Closed-form bounds for a C₂₃H₁₇ radical with four hexagons in the Hubbard model

The molecule is C₂₃H₁₇, with the SMILES [CH2]c1ccc2cc3ccccc3cc2c1C=Cc1ccccc1. Its 23 carbons, numbered in that order, have one π orbital each, and the 26 bonds are 1–2–…–23, 2–15, 5–14, 7–12 and 18–23. The Hamiltonian is H = −t Σ hᵢⱼ + U Σ nᵢ↑nᵢ↓, where hᵢⱼ = Σσ (c†ᵢσ cⱼσ + h.c.) hops along a bond. Here t = 1 and U = 12, so energies are in units of t.

We bracket E₀, the lowest energy of this finite lattice model with 23 π electrons, from the bond graph and its spectrum. Working figures are rounded, while bounds come from interval arithmetic.

Bounds are rounded outwards (lower ones down, upper ones up), and working figures to the nearest. Gaps and percentages come from the printed bounds, and a percentage after “at least” is rounded down.

The graph is bipartite, with the 12 atoms 1, 3, 5, 7, 9, 11, 13, 15, 17, 19, 21 and 23 on one sublattice and 11 on the other, so by Lieb's theorem the ground state has spin 1/2. Its adjacency matrix A has one zero eigenvalue, and the others are ±x, where y = x² solves y¹¹ − 26y¹⁰ + 289y⁹ − … − 199 = 0. So x = 2.47015, 2.17691, 2.07849, 1.62519, 1.49788, 1.36244, 1.11597, 1.08391, 1, 0.68194 and 0.46134. Dropping the repulsion gives E₀ ≥ −2Σx ≥ −31.109.

At half filling the repulsion equals 6Σ(nᵢ − 1)². Shared equally among each atom's bonds, it leaves 26 dimers, whose lowest states are singlets at w/2 − √(w²/4 + 4), with w the mean of 12/degree over the two ends.

degrees | bonds | w | energy ≥
1 and 3 | 1 | 8 | −0.4722
2 and 2 | 9 | 6 | −0.6056
2 and 3 | 12 | 5 | −0.7016
3 and 3 | 4 | 4 | −0.8285

These add up to −17.6558. Give each atom all of its repulsion and half of each hop. Its d neighbours act as one orbital with hopping √d/2, so that star's lowest energy is 3 − √(9 + d). With one of degree 1, 15 of degree 2 and seven of degree 3, E₀ ≥ −0.1623 − 15×0.3167 − 7×0.4642 = −8.1622.

Langer and Mattis's bound splits H − 69 by spin, into two copies of Tσ + 3Σsᵢ(nᵢσ − ½), where Tσ is one spin's hopping and sᵢ = 2nᵢ,−σ − 1 = ±1 is conserved. With s the diagonal matrix of those signs, each is at least −½tr√(A² + 9 − 3(As + sA)). Changing sign on one sublattice reverses only the last term, so by concavity it can be dropped:
E₀ ≥ 69 − tr√(A² + 9) ≈ 69 − 2(3.8861 + 3.7066 + 3.6497 + 3.4119 + 3.3532 + 3.2949 + 3.2008 + 3.1898 + 3.1623 + 3.0765 + 3.0353) − 3 = −7.9342, and the certified bound is E₀ ≥ −7.935.

For upper bounds, let the two spins fill the negative levels of −A with opposite staggered potentials ±Δ. At Δ = 5.8, with ω = √(x² + Δ²), each eigenvalue ±x contributes −x²/ω to the hopping energy and Δ/ω to the total staggered moment.

x | eigenvalues | ω | x²/ω | Δ/ω
2.47015 | 2 | 6.30410 | 0.96788 | 0.92004
2.17691 | 2 | 6.19507 | 0.76495 | 0.93623
2.07849 | 2 | 6.16118 | 0.70118 | 0.94138
1.62519 | 2 | 6.02339 | 0.43850 | 0.96291
1.49788 | 2 | 5.99030 | 0.37455 | 0.96823
1.36244 | 2 | 5.95787 | 0.31156 | 0.97350
1.11597 | 2 | 5.90639 | 0.21085 | 0.98199
1.08391 | 2 | 5.90041 | 0.19912 | 0.98298
1.00000 | 2 | 5.88558 | 0.16991 | 0.98546
0.68194 | 2 | 5.83995 | 0.07963 | 0.99316
0.46134 | 2 | 5.81832 | 0.03658 | 0.99685
0.00000 | 1 | 5.80000 | 0.00000 | 1.00000

The hopping energy is −8.50942, and the moment per atom is m = 0.968933. Each atom's double occupancy is (1 − mᵢ²)/4, and uneven moments only lower the total, so this spin-density wave's repulsion is at most 69(1 − m²) ≈ 4.22065, and E₀ ≤ −4.288. A self-consistent unrestricted determinant reaches −4.292, with |n↑ − n↓| = 0.99 (1), 0.97 (3, 4, 6, 8, 9, 10, 11, 13, 16, 17, 19, 20, 21, 22, 23) and 0.96 (2, 5, 7, 12, 14, 15, 18) on the atoms in brackets.

A product of singlets puts the six-electron ground state on the hexagons {2, 3, 4, 5, 14, 15}, {7, 8, 9, 10, 11, 12} and {18, 19, 20, 21, 22, 23} (at most −1.3998 each) and the two-electron one on 16–17 (6 − √40 = −0.3246), and leaves one electron on each of atoms 1, 6 and 13. The other seven bonds average to zero, so E₀ ≤ −4.523.

With the product of singlets, −7.935 ≤ E₀ ≤ −4.523, a gap of 75% of that state's binding energy from separate atoms. A matrix-product state of bond dimension 200 reaches −5.632, so at least 32% of that gap is on the upper side. Redoing the closed-form constructions at other U gives:

U | E₀ ≥ | ≤ spin-density wave | ≤ product of singlets | gap to the best of these
0.5 | −28.511 | −28.238 | −23.591 | 0.97%
1 | −26.207 | −25.376 | −21.364 | 3.3%
2 | −22.366 | −19.735 | −17.464 | 13%
4 | −16.931 | −11.952 | −11.834 | 42%
8 | −10.963 | −6.353 | −6.616 | 66%
16 | −6.164 | −3.230 | −3.427 | 80%